Bottom of the lowest band, from local energies, in a tetragonal lattice with space group P4/mnc

A particle in the infinite continuum has H = −∇² + V, where

V = C₁ − 0.6 C₂
C₁ = cos x cos z + cos y cos z
C₂ = sin 2x sin y − sin x sin 2y

The coordinates are the phases bᵢ·r of the cell's reciprocal basis, so ∇² = ∂x² + ∂y² + 0.75∂z², with energies in units of ħ²b₁²/2m. Reciprocal vectors G = (h, j, l) have integer entries, and |G|² = h² + j² + 0.75l². Bound the least energy E₀, which is measured from V's mean.

Bounds are rounded outwards (lower ones down, upper ones up). Percentages come from the printed numbers.

Term by term V ≥ −(1×2 + 0.6×2) = −3.2, and subdividing the cell proves V ≥ v = −2.01. To improve on E₀ ≥ −2.01, write H = (∇ + ∇S)†·(∇ + ∇S) + ε, with S real and periodic. Here ε = V + ∇²S − |∇S|² is the local energy of exp(−S). The first term is nonnegative and annihilates exp(−S), so min ε ≤ E₀ ≤ max ε (Barta).

Build S from C₁ and C₂. Each symmetrized wave C below has −∇²C = tC, so its coefficient in ∇Cᵢ·∇Cⱼ is that in CᵢCⱼ times (tᵢ + tⱼ − t)/2.

wave | t | size at most
C₁ | 1.75 | 2
C₂ | 5 | 2
C₃ = cos x cos y | 2 | 1
C₄ = cos 2z | 3 | 1
C₅ = cos 2x + cos 2y | 4 | 2
C₆ = cos x cos y cos 2z | 5 | 1
C₇ = cos 2x cos 2z + cos 2y cos 2z | 7 | 2
C₈ = cos 3x cos y + cos x cos 3y | 10 | 2
C₉ = sin 3x sin y cos z − sin x sin 3y cos z | 10.75 | 2
C₁₀ = cos 4x + cos 4y | 16 | 2
C₁₁ = cos 3x cos 3y | 18 | 1
C₁₂ = cos 4x cos 2y + cos 2x cos 4y | 20 | 2

C₁² = 1/2 + C₃ + (1/2) C₄ + (1/4) C₅ + C₆ + (1/4) C₇, so |∇C₁|² = 7/8 + (3/4) C₃ + (1/8) C₄ − (1/16) C₅ − (3/4) C₆ − (7/16) C₇
C₁C₂ = (1/2) C₉, so ∇C₁·∇C₂ = −C₉
C₂² = 1/2 − (1/2) C₃ − (1/4) C₅ + (1/2) C₈ − (1/4) C₁₀ − (1/2) C₁₁ + (1/4) C₁₂, so |∇C₂|² = 5/2 − 2 C₃ − (3/4) C₅ + (3/4) C₁₀ + 2 C₁₁ − (5/4) C₁₂

For S = s₁C₁ + s₂C₂, ε has mean −0.875 s₁² − 2.5 s₂², and its terms include C₁ times 1 − 1.75 s₁ and C₂ times −0.6 − 5 s₂.

The coefficients 4/7 and −0.12 would make ∇²S cancel V. Tuned for a term-by-term estimate, S = 0.43 C₁ − 0.12 C₂ gives
ε = −0.1977875 + 0.2475 C₁ − 0.109875 C₃ − 0.0231125 C₄ + 0.02235625 C₅ + 0.138675 C₆ + 0.08089375 C₇ − 0.1032 C₉ − 0.0108 C₁₀ − 0.0288 C₁₁ + 0.018 C₁₂.
The waves add up to at most 1.2660 in size, so E₀ ≥ −1.464.

Tuned for the true minimum, S = 0.42 C₁ − 0.093 C₂ gives
ε = −0.1759725 + 0.265 C₁ − 0.135 C₂ − 0.115002 C₃ − 0.02205 C₄ + 0.01751175 C₅ + 0.1323 C₆ + 0.077175 C₇ − 0.07812 C₉ − 0.00648675 C₁₀ − 0.017298 C₁₁ + 0.01081125 C₁₂.
Subdivision proves −0.662 ≤ ε ≤ 0.54 everywhere.

Since min ε is concave in S, it can be maximized numerically, and then proved by subdivision. The listed waves join S in order of their terms' sizes in the last ε above. The shortfall is measured from the upper end of −0.32588 ≤ E₀ ≤ −0.32587, which Ritz's method and a Schur complement give in 575 fully symmetric functions (the ground state is positive, so it has that symmetry).

waves in S | rounded coefficients of C₁, C₂ | E₀ ≥ | relative shortfall | time
C₁ and C₂ | 0.42, −0.093 | −0.662 | 103% | 42 ms
+ C₇, C₉ | 0.51, −0.10 | −0.499 | 53% | 0.1 s
+ C₃, C₅, C₆ | 0.52, −0.11 | −0.421 | 29% | 0.8 s
+ C₄, C₈, C₁₀, C₁₁, C₁₂ | 0.53, −0.11 | −0.390 | 20% | 4.6 s
+ 12 more from the previous row's ε | 0.56, −0.11 | −0.342 | 4.9% | 1.5 s
+ 24 more from the previous row's ε | 0.57, −0.12 | −0.3287 | 0.87% | 3.0 s

Add one wave to C₁ and C₂ and optimize again, for six of the ten others. C₃ with a rounded coefficient of −0.051 gives E₀ ≥ −0.563 (removing 29% of the shortfall), C₄ with 0.018 gives −0.605 (17%), C₅ with −0.0071 gives −0.606 (17%), C₆ with 0.025 gives −0.561 (30%) and C₇ with 0.020 gives −0.499 (48%). C₉ removes little or nothing.

Second-order perturbation theory gives −1²×(1/2)/1.75 − 0.6²×(1/2)/5 ≈ −0.3217, which is provably too high, by about 1.3% of |E₀|.